Ising model on the quartz net, with J₁, J₂ and Y

The infinite quartz net has sites (1,0,0), (0,1,1), (1,1,2), repeated with periods (2,0,0), (0,2,0) and (0,0,3), with metric R² = 2x² + 2xy + 2y² + z². Each site has a spin σ = ±1, and H = Σ J σᵢσⱼ + Σ Y σᵢσⱼσₖσₗ, counting each pair once, with couplings labelled by symmetry class. Y acts on every image of the tetrahedron (1,0,0), (0,1,1), (1,1,2), (1,0,3) (2 per site).

class | R² | example | pairs per site
1 | 3 | (1,0,0) to (0,1,1) | 2
2 | 6 | (1,0,0) to (1,1,2) | 2

Bound the ground-state energy per site, E₀, for (J₁, J₂, Y) = (−3, 1, 1), (3, 1, 1) and (5, 1, 1).

With spatial averages C = ⟨σᵢσⱼ⟩ and U = ⟨σᵢσⱼσₖσₗ⟩, the energy per site is E = 2J₁C₁ + 2J₂C₂ + 2YU. An inequality that holds in every state of a small cluster can be averaged over all the cluster's symmetry images. That makes it a linear constraint on these moments in any configuration, periodic or not. Below, a, b, c, … are the values on a cluster's sites, in order, and brackets give the classes of their pairs. Each step adds a constraint that the last optimum violates, and minimizes E again. The steps were picked from a wider search, with the final certificate known.

For (−3, 1, 1), E = −6C₁ + 2C₂ + 2U. Term by term, E ≥ −10 at the moments (C₁, C₂, U) = (1, −1, −1).
On the right triangle a (1,0,0), b (0,1,1), c (1,1,2) [ab, bc in class 1; ac in 2], ⟨(a−b+c)²⟩ = 3 − 4C₁ + 2C₂ ≥ 1, as the sum is odd, so L₁ = 1 − 2C₁ + C₂ ≥ 0. It was −2 at the last optimum; now linear programming gives E ≥ −6 at (1, 1, −1).
On the tetrahedron a (1,0,0), b (0,1,1), c (1,1,2), d (1,0,3), add these lines, whose means follow the arrows:
  −(ab + cd) → −2C₁
  abcd → U
Over 2⁴ states the least sum is −1, so L₂ = 1 − 2C₁ + U ≥ 0. It was −2; now E ≥ −4 at (0, −1, −1).
On the sites of L₂, add:
  ac + bd → 2C₂
  abcd → U
Over 2⁴ states the least sum is −1, so L₃ = 1 + 2C₂ + U ≥ 0. It was −2; now E ≥ −10/3 at (1/3, −1/3, −1/3).
The certificate is E + 10/3 = (4/3)L₁ + (5/3)L₂ + (1/3)L₃, in which no term is negative. From above, a search of periodic cells suggests σ = −1 only where x + y + z ≡ 0 mod 2 (6-site cell). Per cell 4 of 12 and 8 of 12 pairs are antiparallel, which matches the optimum, so E₀ = −10/3.
Relative to the ordering energy (a uniformly random configuration’s energy minus this one’s), 10/3, the gap went 200%, 80%, 20%, 0, and dropping one constraint reopens it to 80% (L₁), 80% (L₂) or 20% (L₃). For general couplings the multipliers are (2J₂ − 2J₁ − 4Y)/3 on L₁, (4Y − J₁ − 2J₂)/3 on L₂ and (J₁ + 2J₂ + 2Y)/3 on L₃. Varying J₂ alone, the proof holds for 1/2 ≤ J₂ ≤ 7/2. Below 1/2 the structure is beaten by σ = +1 everywhere, with moments (1, 1, 1). Above 7/2 it is beaten by σ = −1 only where z ≡ 0, 1 mod 4 (12-site cell), with moments (0, −1, 1).

For (3, 1, 1), E = 6C₁ + 2C₂ + 2U. With L₁ to L₃, E ≥ −8 at (−1, 0, −1).
On the sites of L₁, (a+b+c)² ≥ 1 gives L₄ = 1 + 2C₁ + C₂ ≥ 0. It was −1; now E ≥ −6 at (−1, 1, −1).
On the sites of L₂, add:
  ab + cd → 2C₁
  abcd → U
Over 2⁴ states the least sum is −1, so L₅ = 1 + 2C₁ + U ≥ 0. It was −2; now E ≥ −10/3 at (−1/3, −1/3, −1/3).
The certificate is E + 10/3 = (1/3)L₃ + (4/3)L₄ + (5/3)L₅. Take σ = +1 only where y ≡ 0 mod 2 (3-site cell). Per cell 4 of 6 and 4 of 6 pairs are antiparallel, which matches the optimum, so E₀ = −10/3.
Relative to the ordering energy, 10/3, the gap went 140%, 80%, 0, and dropping one constraint reopens it to 20% (L₃), 80% (L₄) or 80% (L₅). As C₁ = −1/3 − (1/6)L₃ + (1/3)L₄ + (1/6)L₅, any configuration within ε of E₀ has −1/3 − (1/2)ε ≤ C₁ ≤ −1/3 + (1/4)ε.

For (5, 1, 1), E = 10C₁ + 2C₂ + 2U. With L₁ to L₅, E ≥ −6 at (−1, 1, 1).
The certificate is E + 6 = 2L₄ + 2L₅ + 2(1 + C₁). Take σ = −1 only where z ≡ 0 mod 2 (6-site cell). Per cell 12 of 12 and 0 of 12 pairs are antiparallel, which matches the optimum, so E₀ = −6.
Relative to the ordering energy, 6, dropping one constraint reopens the gap to 67% (L₄) or 67% (L₅). The simpler choice of σ = +1 only where y ≡ 0 mod 2 (3-site cell) has moments (−1/3, −1/3, −1/3), so the certificate's nonzero term is 1 + C₁ = 2/3, and it lies 2·(2/3) = 4/3 above the lower bound.

The searches whose results were kept took 0.04 s, with candidate clusters and inequalities already listed.